An electron in a fourfold-symmetric island with 9 facets

In nm, the crystal is cut out by z ≥ 0, 2x + z ≤ 11 and x + 2z ≤ 16, with their images under x → −x, y → −y and x ↔ y. Bound the lowest eigenvalue λ of the continuum −∇² with hard walls, and the confinement energy 38.1λ/m meV for an effective mass of m = 0.1 electron masses.

Bounds are rounded outwards (lower ones down, upper ones up). Gaps, percentages and energies in meV come from the printed bounds.

facet | copies | corners | area | distance from (0, 0, 7/2) | copies×area/distance
z = 0 | 1 | (−11/2, −11/2, 0), (11/2, −11/2, 0), (11/2, 11/2, 0), (−11/2, 11/2, 0) | 121 | 7/2 | 242/7
2x + z = 11 | 4 | (11/2, −11/2, 0), (11/2, 11/2, 0), (2, 2, 7), (2, −2, 7) | 105√5/4 | 3√5/2 | 70
x + 2z = 16 | 4 | (2, −2, 7), (2, 2, 7), (0, 0, 8) | 2√5 | 9√5/5 | 40/9

The volume is 847/6 + 525/2 + 24 = 1283/3, and a ball of that volume has a lower level (Faber–Krahn), so λ ≥ 0.4518. A trial state that is constant on scaled copies of the surface gives λ ≤ π²Σ(area/distance)/(3×volume) ≈ π²×109.02/(3×427.67), at most 0.8387.

The section at height z has the area S = 121 − 22z + z² for 0 ≤ z ≤ 7 and 1024 − 256z + 16z² for 7 ≤ z ≤ 8. By Faber–Krahn in the plane it costs at least V = (2.4048255…)²π/S, so the lowest level of −f″ + Vf is a lower bound. With each slab's least V, integrate −f″ + Vf = 0.499f downwards from f(8) = 0:

down to z | largest S | V ≥ | −f′/f
7.5 | 4.000 | 4.54 | 2.63
7 | 16.00 | 1.13 | 1.30
6.5 | 20.25 | 0.897 | 0.917
6 | 25.00 | 0.726 | 0.709
5.5 | 30.25 | 0.600 | 0.562
5 | 36.00 | 0.504 | 0.441
4.5 | 42.25 | 0.430 | 0.332
4 | 49.00 | 0.370 | 0.229
3.5 | 56.25 | 0.322 | 0.124
3 | 64.00 | 0.283 | 0.014
2.5 | 72.25 | 0.251 | −0.112
2 | 81.00 | 0.224 | −0.268
1.5 | 90.25 | 0.201 | −0.489
1 | 100.0 | 0.181 | −0.870
0.5 | 110.3 | 0.164 | −1.89
0 | 121.0 | 0.150 | −75

With no node, λ ≥ 0.499. Among states even under x → −x and y → −y, Liu's Crouzeix–Raviart bound (10142 faces) puts the first two levels above 0.529 and 0.995. Given the second, Lehmann–Goerisch turns each Ritz upper bound into a lower one, here with polynomials on 50 tetrahedra:

degree | functions | lower | upper | gap/upper | time
2 | 55 | 0.565 | 0.595 | 5.0% | 20 ms
3 | 197 | 0.58130 | 0.58231 | 0.17% | 30 ms
4 | 482 | 0.58181 | 0.58195 | 0.024% | 60 ms
6 | 1681 | 0.581891 | 0.581912 | 0.0036% | 0.3 s

With 0.581891 ≤ λ ≤ 0.581912, the energy is 221.700 to 221.709 meV, of which Faber–Krahn proves 78% and the slices 86%. The lowest level that is odd under x → −x lies in [1.07651, 1.07709], by the same method, so it is 188.44 to 188.68 meV higher.